Order of two Bloch levels at M in a hexagonal lattice with space group P6̄2c

A particle in the infinite continuum has H = −∇² + V, with

V = −0.8 C₁ − 0.4 C₂
C₁ = [sin x − sin y − sin(x − y)] sin z
C₂ = sin(2x − y) − sin(x − 2y) − sin(x + y)

The coordinates are the phases bᵢ·r of the cell's reciprocal basis, so ∇² = ∂x² + ∂x∂y + ∂y² + 0.25∂z², with energies in units of ħ²b₁²/2m. Reciprocal vectors G = (h, j, l) have integer entries, and |G|² = h² + hj + j² + 0.25l².

At Bloch vector k = (1/2, 0, 0), sector A is even under (x, y, z) → (x, y, −z + π), and odd under (−x, −x + y, z + π). Sector B is even under (−x, −x + y, z + π) and (x, y, −z + π). Bound their lowest levels, E_A and E_B, and Δ = E_B − E_A.

Bounds are rounded outwards (lower ones down, upper ones up), and each term in a sum's upper bound is rounded up. Percentages, and bounds on Δ for this V, come from the printed numbers.

Term by term V ≥ −(0.8×3 + 0.4×3) = −3.6, and subdividing the cell proves V ≥ v = −2.08.

Sector A has symmetrized waves of kinetic energy 0.25, 0.5, 1, …, of which eight are needed.

function | kinetic energy t | mean square
f₁ = sin(x/2) | 0.25 | 1/2
f₂ = cos(x/2) sin z | 0.5 | 1/4
f₃ = cos(x/2 − y) sin z | 1 | 1/4
f₄ = cos(3x/2 − y) − cos(x/2 + y) | 1.75 | 1
f₅ = cos(3x/2 − y) sin z + cos(x/2 + y) sin z | 2 | 1/2
f₆ = cos(3x/2) sin z | 2.5 | 1/4
f₇ = cos(3x/2 − 2y) − cos(x/2 − 2y) | 3.25 | 1
f₈ = cos(5x/2 − y) − cos(3x/2 + y) | 4.75 | 1

C₁f₁ = (1/2) f₂ − f₃ + (1/2) f₅ − (1/2) f₆
C₂f₁ = (1/2) f₄ + (1/2) f₇ − (1/2) f₈
Vf₁ = −0.4 f₂ + 0.8 f₃ − 0.2 f₄ − 0.4 f₅ + 0.4 f₆ − 0.2 f₇ + 0.2 f₈

So f₁ has energy θ = 0.25, and squared couplings (after normalization) w₂ = 0.4²/2 = 0.08, w₃ = 0.8²/2 = 0.32, w₄ = 0.2²×2 = 0.08, w₅ = 0.4² = 0.16, w₆ = 0.4²/2 = 0.08, w₇ = 0.2²×2 = 0.08 and w₈ = 0.2²×2 = 0.08. W = V − v is nonnegative with mean 2.08 in f₁, so Cauchy–Schwarz gives W ≥ |Wf₁⟩⟨Wf₁|/⟨f₁, Wf₁⟩ (Aronszajn). This rank-one term lifts the lowest level of −∇² + v from −1.83 to at least E, for any E between that and the next level, −1.58, at which Σ w/(t + v − E) ≤ 2.08²/(E + 1.83) − 2.08. At E = −1.59 the left side is 0.08/0.01 + 0.32/0.51 + 0.08/1.26 + 0.16/1.51 + 0.08/2.01 + 0.08/2.76 + 0.08/4.26 ≤ 8.000 + 0.628 + 0.064 + 0.106 + 0.040 + 0.029 + 0.019 = 8.886 and the right is at least 15.946, so E_A ≥ −1.59. V averages 0 in f₃, so f₁ + u f₃ has energy (0.25 + 0.8 u + 0.5 u²)/(1 + 0.5 u²), and u = −0.76 gives E_A ≤ −0.05.

Sector B starts at t = 0.25, 0.5, 0.75, …, of which seven are needed.

function | t | mean square
g₁ = cos(x/2) | 0.25 | 1/2
g₂ = sin(x/2) sin z | 0.5 | 1/4
g₃ = sin(3x/2 − y) − sin(x/2 + y) | 1.75 | 1
g₄ = sin(3x/2 − y) sin z + sin(x/2 + y) sin z | 2 | 1/2
g₅ = sin(3x/2) sin z | 2.5 | 1/4
g₆ = sin(3x/2 − 2y) + sin(x/2 − 2y) | 3.25 | 1
g₇ = sin(5x/2 − y) − sin(3x/2 + y) | 4.75 | 1

C₁g₁ = (1/2) g₂ − (1/2) g₄ + (1/2) g₅
C₂g₁ = (1/2) g₃ − (1/2) g₆ + (1/2) g₇
Vg₁ = −0.4 g₂ − 0.2 g₃ + 0.4 g₄ − 0.4 g₅ + 0.2 g₆ − 0.2 g₇

Here θ = 0.25, and w₂ = 0.4²/2 = 0.08, w₃ = 0.2²×2 = 0.08, w₄ = 0.4² = 0.16, w₅ = 0.4²/2 = 0.08, w₆ = 0.2²×2 = 0.08 and w₇ = 0.2²×2 = 0.08. Now W has mean 2.08, and E = −1.59 lies between −1.83 and −1.58. The sum is 0.08/0.01 + 0.08/1.26 + 0.16/1.51 + 0.08/2.01 + 0.08/2.76 + 0.08/4.26 ≤ 8.000 + 0.064 + 0.106 + 0.040 + 0.029 + 0.019 = 8.258, against 2.08²/0.24 − 2.08 ≥ 15.946, so E_B ≥ −1.59. V averages 0 in g₂, so g₁ + u g₂ has energy (0.25 − 0.4 u + 0.25 u²)/(1 + 0.5 u²), and u = 0.92 gives E_B ≤ 0.07.

So far −1.54 ≤ Δ ≤ 1.66, which leaves the order open. Now let P project on a sector's n functions of least kinetic energy, listed above or not. Ritz's upper bound ignores the rest. Schur's lower bound keeps the couplings to them, but lowers V to −2.08 among them. Aronszajn's lowers W = V + 2.08 ≥ 0 to WP(PWP)⁻¹PW, and also bounds the second level, which Temple's inequality needs.

sector | n | Ritz (upper) | Schur | Aronszajn | Temple | (upper − best lower)/splitting | time
A | 1 | 0.25 | −1.66 | −1.59 | no bound | 9869% | 5 ms
A | 4 | −0.15 | −1.08 | −0.89 | no bound | 3969% | 4 ms
A | 9 | −0.32 | −0.58 | −0.53 | −1.56 | 1126% | 5 ms
A | 21 | −0.408 | −0.457 | −0.452 | −0.636 | 236% | 6 ms
A | 47 | −0.4358 | −0.4403 | −0.4401 | −0.4728 | 23% | 10 ms
A | 105 | −0.43910 | −0.43923 | −0.43922 | −0.44095 | 0.64% | 29 ms
A | 232 | −0.43920307 | −0.43920373 | −0.43920372 | −0.43922075 | 0.0035% | 0.2 s
A | 304 | −0.43920361 | −0.43920367 | −0.43920368 | −0.43920543 | 0.00032% | 0.4 s
B | 1 | 0.25 | −1.63 | −1.59 | no bound | 9869% | 5 ms
B | 4 | −0.11 | −0.97 | −0.86 | no bound | 4023% | 6 ms
B | 9 | −0.21 | −0.78 | −0.63 | no bound | 2253% | 6 ms
B | 21 | −0.394 | −0.436 | −0.432 | −0.661 | 204% | 9 ms
B | 47 | −0.4166 | −0.4219 | −0.4216 | −0.4708 | 27% | 14 ms
B | 104 | −0.42046 | −0.42058 | −0.42058 | −0.42269 | 0.64% | 37 ms
B | 236 | −0.42055807 | −0.42055866 | −0.42055866 | −0.42057871 | 0.0032% | 0.2 s
B | 308 | −0.42055854 | −0.42055861 | −0.42055862 | −0.42056137 | 0.00038% | 0.3 s

Hence 0.01864500 ≤ Δ ≤ 0.01864513, and A is lower. The table's percentages take the splitting as 0.018645065. Among all the levels at this k (uncertified), E_A is band 1 and E_B is band 2.

First-order perturbation theory gives Δ = 0, missing the splitting. Second order gives 0.25 − 0.08/0.25 − 0.32/0.75 − 0.08/1.5 − 0.16/1.75 − 0.08/2.25 − 0.08/3 − 0.08/4.5 ≈ −0.72143 for A, which is provably too low, by about 1514% of |Δ|. For B it gives 0.25 − 0.08/0.25 − 0.08/1.5 − 0.16/1.75 − 0.08/2.25 − 0.08/3 − 0.08/4.5 ≈ −0.29476, which is provably too high, by about 675% of |Δ|.

With λV in place of V, the two unrounded second-order sums predict Δ ≈ 0.4267 λ².

λ | predicted | certified Δ
−1 | 0.427 | [0.0186, 0.0187]
0.25 | 0.0267 | [0.0204, 0.0205]
0.5 | 0.107 | [0.0362, 0.0363]
1 | 0.427 | [0.0186, 0.0187]
2 | 1.71 | [0.00315, 0.00317]
4 | 6.83 | [0.00007, 0.00031]